Magnetization steps of spins 1 on a closed ladder of 8 rungs with crossed diagonals

All 16 sites have spin s = 1. H = Σ J Sᵢ·Sⱼ over 40 bonds:
J = 3 on 1–9, 2–10, 3–11, 4–12, 5–13, 6–14, 7–15, 8–16
J = 1 on the path 1–2–…–16, 1–8, 1–10, 1–16, 2–9, 2–11, 3–10, 3–12, 4–11, 4–13, 5–12, 5–14, 6–13, 6–15, 7–14, 7–16, 8–15, 9–16
Bound the lowest energy E(S) of each total spin. With M the total Sᶻ, which M are provably the ground state's in H − hM?

Bounds on E(S) are rounded outwards (lower ones down, upper ones up). Gaps, steps and percentages come from the printed numbers.

The polarized state has E(16) = 32×1 + 8×3 = 56. A magnon Σ uᵢS⁻ᵢ lowers this by ε if εuᵢ = Σⱼ J sⱼ(uᵢ − uⱼ). Here Σⱼ J sⱼ is 7 on every site, which leads to ε(ε − 4)²(ε − 8)(ε − 10)⁸(ε² − 8ε + 8)² = 0. The largest ε is 10 (8-fold). With each spin split into 2s spins 1/2, magnons are bosons whose hard cores and SᶻSᶻ repulsion (J > 0) only raise the energy, so E(16 − k) ≥ 56 − 10k, and ε is the saturation field. A mode with this ε has u = 1 on {1} and −1 on {9}, and 0 elsewhere. Others live on {3,11}, {5,13} and {7,15}. No bond joins these sets, so the bound is attained for k ≤ 4, and M jumps by at least 4 at h = 10.

For S = 8, split H − 5M into solvable pieces and their symmetry images, whose minima add up to a lower bound. S(A) sums the spins on the sites A, and a ⊗ b → c gives the sizes of two spins and of their sum. M′ is a piece's own M:
  S₁·S₉ − M′ is least at 1 ⊗ 1 → 0: −2 − 1×0 = −2; likewise S₂·S₁₀, S₃·S₁₁, S₄·S₁₂, S₅·S₁₃, S₆·S₁₄, S₇·S₁₅ and S₈·S₁₆
  0.5 S(1,2,9,10)² − 2M′ is least at spin 1: 0.5×2 − 2×1 = −1 [8 images]
Bonds in several pieces get their full J: 3×1 = 3 on 1–9 (and bonds equivalent by symmetry). The pieces' fields total 2×2 + 1 = 5 on every site. Subtract the squares' s(s+1) terms, 32. The sum is −8×2 − 8×1 − 32 = −56, so at M = S, E(S) ≥ −56 + 5S.

A moment bound minimizes ⟨H⟩ requiring only ⟨O†O⟩ ≥ 0 for spin polynomials O of a given degree (at degree 3, scalars and vectors on connected sites), and that S² acts as S(S+1) in the moments used. From degree 2 it also uses two facts about a sector's lowest state: ⟨[H, Sᵢ·Sⱼ×Sₖ]⟩ = 0, and ⟨[O, [H, O]]⟩ ≥ 0 for O = Σ c Sᵢ·Sⱼ. At S = 8 the sizes are 5 (<0.1 s), 84 (<0.1 s) and 295 (0.3 s) moments. Certified bounds on E(S), with the pieces retuned for each S:
S | multiplets | magnons ≥ | pieces ≥ | degree 1 ≥ | degree 2 ≥ | degree 3 ≥ | trial ≤
15 | 15 | 46.000 | 46.000 | 26.999 | 44.812 | 45.868 | 46.000
14 | 120 | 36.000 | 36.000 | 17.624 | 34.249 | 35.799 | 36.000
13 | 664 | 26.000 | 26.000 | 8.874 | 24.312 | 25.833 | 26.000
12 | 2820 | 16.000 | 16.000 | 0.749 | 14.999 | 15.999 | 16.000
11 | 9708 | 6.000 | 8.000 | −6.751 | 6.312 | 7.378 | 8.001
10 | 28,000 | −4.000 | 0.000 | −13.626 | −1.751 | −0.821 | 0.001
9 | 69,120 | −14.000 | −8.000 | −19.876 | −9.188 | −8.622 | −7.999
8 | 148,122 | −24.000 | −16.000 | −25.501 | −16.001 | −16.001 | −15.999
7 | 278,070 | −34.000 | −21.000 | −30.501 | −22.188 | −21.324 | −20.999
6 | 459,576 | −44.000 | −26.000 | −34.876 | −27.751 | −26.554 | −25.999
5 | 669,240 | −54.000 | −31.000 | −38.626 | −32.688 | −31.519 | −30.999
4 | 854,880 | −64.000 | −36.000 | −41.751 | −37.001 | −36.001 | −35.999
3 | 945,504 | −74.000 | −39.000 | −44.251 | −40.688 | −39.367 | −38.999
2 | 877,320 | −84.000 | −42.000 | −46.126 | −43.751 | −42.472 | −41.999
1 | 625,992 | −94.000 | −45.000 | −47.376 | −46.170 | −45.295 | −44.999
0 | 227,475 | −104.000 | −48.000 | −48.001 | −48.001 | −48.001 | −47.999

Relative to the spectrum's width, about 56 + 47.999 = 103.999, the worst gaps to the trial energies are 54% for magnons (at S = 0), mere rounding for pieces, 18% for degree 1 (at S = 15), 1.7% for degree 2 (at S = 2) and 0.79% for degree 3 (at S = 10).

M = S is lowest wherever its trial energy − hS is below the lower bound − hS′ of every other spin S′. That proves these steps below saturation:
  M = 0 between h = 0 and −45 + 47.999 = 2.999
  M = 4 between h = −35.999 + 39 = 3.001 and −31 + 35.999 = 4.999
  M = 8 between h = −15.999 + 21 = 5.001 and −8 + 15.999 = 7.999
  M = 12 between h = 16 − 8 = 8 and 26 − 16 = 10
The widest of these, at M = 0, spans 30% of the saturation field. The table leaves M = 1, 2, 3, 5, 6, 7, 9, 10 and 11 undecided.